18 spin-polarized electrons on Haldane's sphere at 2l = 34 with V₁ repulsion

N = 18 spin-polarized electrons share the 35 orbitals of one Landau level on a sphere, a finite shell with l = 17. That is one flux quantum above the value 2l = 2 N − 3 of the Moore–Read ν = 1/2 state. With n_m the number of pairs of angular momentum 2l − m (m odd), and Haldane's pseudopotentials V_m as coefficients,
H = n₁.
Bound the ground-state energy E.

Bounds are rounded outwards (lower ones down, upper ones up), and the certificate's constant down. Gaps come from the printed numbers, and the shares of the excess are rounded to sum to 100%.

The 17 numbers n_m ≥ 0 sum to 153. Spread evenly over the pair states they give 17.23, the mean energy of all 4.5×10⁹ states. The occupations 10001111110000000111111100000011110 of the L_z orbitals give E ≤ 11.40. An unrestricted determinant (0.7 s) gives E ≤ 10.64. Gaps to the best upper bound are given as shares of the 6.59 gained below that mean.

Minimizing ⟨H⟩ over mean n_m, under conditions that every state obeys, bounds E from below. The rank-k density multipole has the square G_k = 18 + 2 Σ R_k(m) n_m ≥ 0, where the 6j symbol in R_k(m) = 35(−1)^m{17 17 34−m; 17 17 k} makes it a polynomial in x = (34 − m)(35 − m)/612 − 1: R₁ = x, R₂ = (612 x² + x − 204)/407. The 17 holes form h_m = n_m − (1/35) w_m ≥ 0 pairs in a channel of w_m states, so n₁ ≥ 67/35, n₃ ≥ 9/5, n₅ ≥ 59/35 and so on.
The G_k with k ≤ 5 leave the bound at the trivial 0.
With G₁, …, G₆ alone, the minimum 0.93 has n₁ ≈ 0.934, n₃ ≈ 45.49, n₉ ≈ 17.84, n₁₁ ≈ 40.74, n₁₉ ≈ 7.65, n₂₁ ≈ 33.07 and n₃₃ ≈ 7.28, where R₆ ≈ −0.440, 0.074, −0.282, −0.267, 0.167, −0.123, 0.931 and G₁ = G₂ = G₃ = G₄ = G₅ = G₆ = 0. Dually, with rounded multipliers, every V_m ≥ 0.1882 + 0.5389 R₁ + 0.7561 R₂ + 0.7754 R₃ + 0.5946 R₄ + 0.3283 R₅ + 0.1045 R₆, and Σ R_k n_m ≥ −9, so E ≥ 153·0.1882 − 9·3.0978 ≥ 0.91.
With G₁, …, G₁₀ alone, the minimum 0.94 has n₁ ≈ 0.942, n₃ ≈ 45.47, n₉ ≈ 18.05, n₁₁ ≈ 40.43, n₁₉ ≈ 8.64, n₂₁ ≈ 31.94, n₃₁ ≈ 1.82 and n₃₃ ≈ 5.72, where R₉ ≈ −0.318, 0.182, 0.202, −0.177, 0.055, −0.268, −0.269, −0.853 and G₁ = G₂ = G₃ = G₄ = G₅ = G₆ = G₉ = 0. Dually, again with rounded multipliers, every V_m ≥ 0.1875 + 0.5346 R₁ + 0.7579 R₂ + 0.7736 R₃ + 0.5930 R₄ + 0.3217 R₅ + 0.0971 R₆ + 0.0057 R₉, so E ≥ 153·0.1875 − 9·3.0836 ≥ 0.93.
Each row gives the bound, and the multipole that its minimum violates most, both from unrounded n_m.
conditions | E ≥ | gap | worst multipole | time
G_k, k ≤ 5 | 0.00 | 161% | G₁₄ = −32 | 3 ms
G_k, k ≤ 6 | 0.93 | 147% | G₁₅ = −20 | 5 ms
G_k, k ≤ 8 | 0.93 | 147% | G₁₅ = −20 | 6 ms
G_k, k ≤ 10 | 0.94 | 147% | G₁₅ = −17 | 8 ms
G_k, k ≤ 12 | 0.94 | 147% | G₁₃ = −18 | 20 ms
G_k, k ≤ 16 | 2.62 | 122% | G₂₅ = −8.2 | 30 ms
G_k, k ≤ 20 | 2.73 | 120% | G₂₅ = −4.7 | 40 ms
G_k, k ≤ 28 | 2.77 | 119% | all ≥ 0 | 70 ms
all G_k, holes | 2.80 | 119% | all ≥ 0 | 0.4 s

A rounded certificate for the full linear program subtracts
0.2647 G₁ + 0.3161 G₂ + 0.2622 G₃ + 0.1545 G₄ + 0.0528 G₅ + 0.0137 G₁₁ + 0.0601 G₁₂ + 0.1138 G₁₃ + 0.1358 G₁₄ + 0.1198 G₁₅ + 0.0694 G₁₆ + 0.0117 G₁₇ + 0.0081 G₂₅ + 0.0218 h₁₉ + 0.016 h₃₁ + 0.0055 h₃₃
from H, leaving the constant −28.46562 and pair energies ≥ 0.20426. So E ≥ 153·0.20426 − 28.46562 ≥ 2.78. The best trial state's excess of 7.86 over that sits, by unrounded values, in G₃ (16%), G₄ (13%), G₁₄ (11%), G₂ (11%), G₁₃ (11%) and G₁₅ (10%), with the other 28% in smaller terms. The unrounded certificate, which isn't printed, proves the stronger 2.80.

For cubic O, O†O + OO† has no three-body part, so it constrains the n_m too. Its positivity for O = a†a†a† (T1: 47 blocks up to 6×6, 0.2 s) gives 5.20 (gap 83%). Adding O = a†a†a (T2: 51 blocks up to 17×17, 0.4 s) gives 7.07 (gap 54%). In all, 7.07 ≤ E ≤ 10.64, with the lower bound from the run with T2, whose own certificate isn't printed.

The mean n_m for m ≤ 19 at each optimum, and the structure factor from all the unrounded n_m (uncertified):
m | x | spread evenly | linear program | + T1, T2 | best trial
1 | 0.83 | 17.23 | 2.80 | 7.07 | 10.64
3 | 0.62 | 16.20 | 36.87 | 26.44 | 20.86
5 | 0.42 | 15.17 | 10.75 | 15.05 | 16.19
7 | 0.24 | 14.14 | 2.36 | 9.46 | 11.35
9 | 0.06 | 13.11 | 17.00 | 12.21 | 12.42
11 | −0.10 | 12.09 | 13.72 | 15.64 | 14.25
13 | −0.25 | 11.06 | 21.08 | 13.42 | 13.33
15 | −0.38 | 10.03 | 5.98 | 10.53 | 10.48
17 | −0.50 | 9.00 | 9.84 | 7.57 | 7.85
19 | −0.61 | 7.97 | 0.89 | 6.66 | 6.77
G_k/18 for k = 1, …, 12, linear program: 0, 0, 0, 0, 0, 0.28, 3.20, 1.86, 1.27, 0.68, 0, 0.
+ T1, T2: 0.00, 0.04, 0.11, 0.21, 0.36, 0.75, 1.92, 1.31, 0.86, 0.62, 0.46, 0.34.
Best trial: 0.06, 0.15, 0.27, 0.38, 0.51, 0.63, 1.45, 0.86, 0.65, 0.62, 0.54, 0.48.

Adding ⟨H⟩ ≤ 10.64 and extremizing each quantity proves that every ground state has 15.67 ≤ ⟨n₃⟩ ≤ 27.17, 2.62 ≤ ⟨G₇⟩ ≤ 43.11 and G₁ ≤ 14.9. As L(L + 1) = 306 G₁, its angular momentum is L ≤ 67, out of a possible 153.